The low levels of Li₂He₂H₅¹⁴⁺ as a piece of the square lattice

Nuclei 1–9, of charges 1, 3, 1, 2, 1, 1, 3, 2, 1, are fixed in the xy plane at (0,0), (0,1), (1,1), (2,0), (2,1), (2,2), (2,3), (3,1) and (3,3), in units of 0.8. An electron in ℝ³, at distances r₁, …, r₉ from them, has H = −½Δ − 1/r₁ − 3/r₂ − 1/r₃ − 2/r₄ − 1/r₅ − 1/r₆ − 3/r₇ − 2/r₈ − 1/r₉ in atomic units. Which levels lie below −8.82, and in what order?

Bounds are rounded outwards (lower ones down, upper ones up). Gaps come from the printed bounds.

The point group C₂v makes the sites within {1,9}, {2,7}, {3,6} and {4,8} equivalent. Its 4 symmetry sectors are named here by a function that belongs to each, about the centroid, (s) being the invariant one. The second level of (s) is called 2(s). One s orbital on each of the 9 sites spans 5×(s) and 4×(x+y), and the 27 p orbitals span 9×(s), 5×(z), 9×(x+y) and 4×(z(x+y)).

The table gives the distances Rᵢⱼ and, from their unrounded values, the potential of the other charges Zⱼ and ⟨H⟩ (rounded up) in each nucleus's own 1s orbital.
site | to 1,9 | to 2,7 | to 3,6 | to 4,8 | to 5 | Σ Zⱼ/Rᵢⱼ | 1s energy
1 | 3.39 | 0.8, 2.88 | 1.13, 2.26 | 1.6, 2.53 | 1.79 | 9.01 | −7.72
2 | 0.8, 2.88 | 2.26 | 0.8, 1.79 | 1.79, 2.4 | 1.6 | 7.31 | −11.7
3 | 1.13, 2.26 | 0.8, 1.79 | 1.13 | 1.13, 1.6 | 0.8 | 11.9 | −9.52
4 | 1.6, 2.53 | 1.79, 2.4 | 1.13, 1.6 | 1.13 | 0.8 | 8.47 | −10.2
5 | 1.79 (×2) | 1.6 (×2) | 0.8 (×2) | 0.8 (×2) | – | 12.4 | −9.65

By Birman–Schwinger, the levels below −(4.2)²/2 are as many as the eigenvalues above 4.2 of Σ ZᵢPᵢₙ/n, where Zᵢ is site i's charge and Pᵢₙ projects on its shell n of Sturmians (hydrogen orbitals with exponent 4.2) in the inner product of −½Δ + 8.82. Past shell N, replacing 1/n by 0 can only lower that count, and by 1/(N+1) only raise it. The larger count is finite once 15/(N+1) < 4.2, from N = 3 on. Interval arithmetic gives these numbers of levels in each sector, and of states in all:
N | (s) | (x+y) | others | states | time
2 | ≥0 | ≥0 | ≥0 | ≥0 | 9 ms
3 | 0–11 | 0–9 | 0–5 | 0–25 | 30 ms
4 | 1–5 | 0–4 | 0–1 | 1–10 | 60 ms
6 | 2–3 | 1–2 | 0 | 3–5 | 0.1 s
8 | 3 | 2 | 0 | 5 | 0.5 s
So exactly 5 states, not counting spin, lie below −8.82.

Moving the exponent from 4.2 until a count changes encloses each level E.
level | N=4 (0.2 s) | N=6 (0.3 s) | N=10 (3.6 s) | functions | last gap/(−E)
1(s) | [−15.5, −10.2] | [−13.2, −11.9] | [−12.59, −12.38] | 1005 | 2%
2(s) | [−12.9, −8.0] | [−12.0, −10.2] | [−11.55, −11.25] | 1005 | 3%
3(s) | [−11.1, −6.3] | [−9.90, −8.32] | [−9.55, −9.33] | 1005 | 2%
1(x+y) | [−15.5, −8.5] | [−13.0, −10.6] | [−12.20, −11.77] | 975 | 4%
2(x+y) | [−11.6, −6.2] | [−10.1, −8.2] | [−9.70, −9.47] | 975 | 2%
Of 6 pairs of levels in different sectors, these columns order 0, 3 and 5. N = 10 proves 1(s) < 1(x+y) < 2(s) < (2(x+y), 3(s), overlapping).

The counts are also what Lehmann's method needs. If (H−λ)(H+8.82) is negative on the span of m independent trial functions of a sector, the top m of its counted levels lie above λ. With Ritz's upper bounds, even-tempered s, p, d and f Gaussians of that symmetry give
1(s) in [−12.499790, −12.499730], 2(s) in [−11.438712, −11.438632] and 3(s) in [−9.46773, −9.46746] (503 functions, 127 s);
1(x+y) in [−12.023703, −12.023614] and 2(x+y) in [−9.61277, −9.61255] (460 functions, 114 s).
Taking the better of each pair of bounds, 1(s) < 1(x+y) < 2(s) < 2(x+y) < 3(s).

The first excitation, to 1(x+y), costs between 0.476 and 0.477.

With all lengths times 0.5, N = 10 gives 1(s) in [−21.600, −21.558], 1(x+y) in [−18.41, −18.28], 2(s) in [−17.07, −16.96], 2(x+y) in [−12.76, −12.62] and 3(s) in [−12.819, −12.748]. These enclosures don't show that any pair changes order.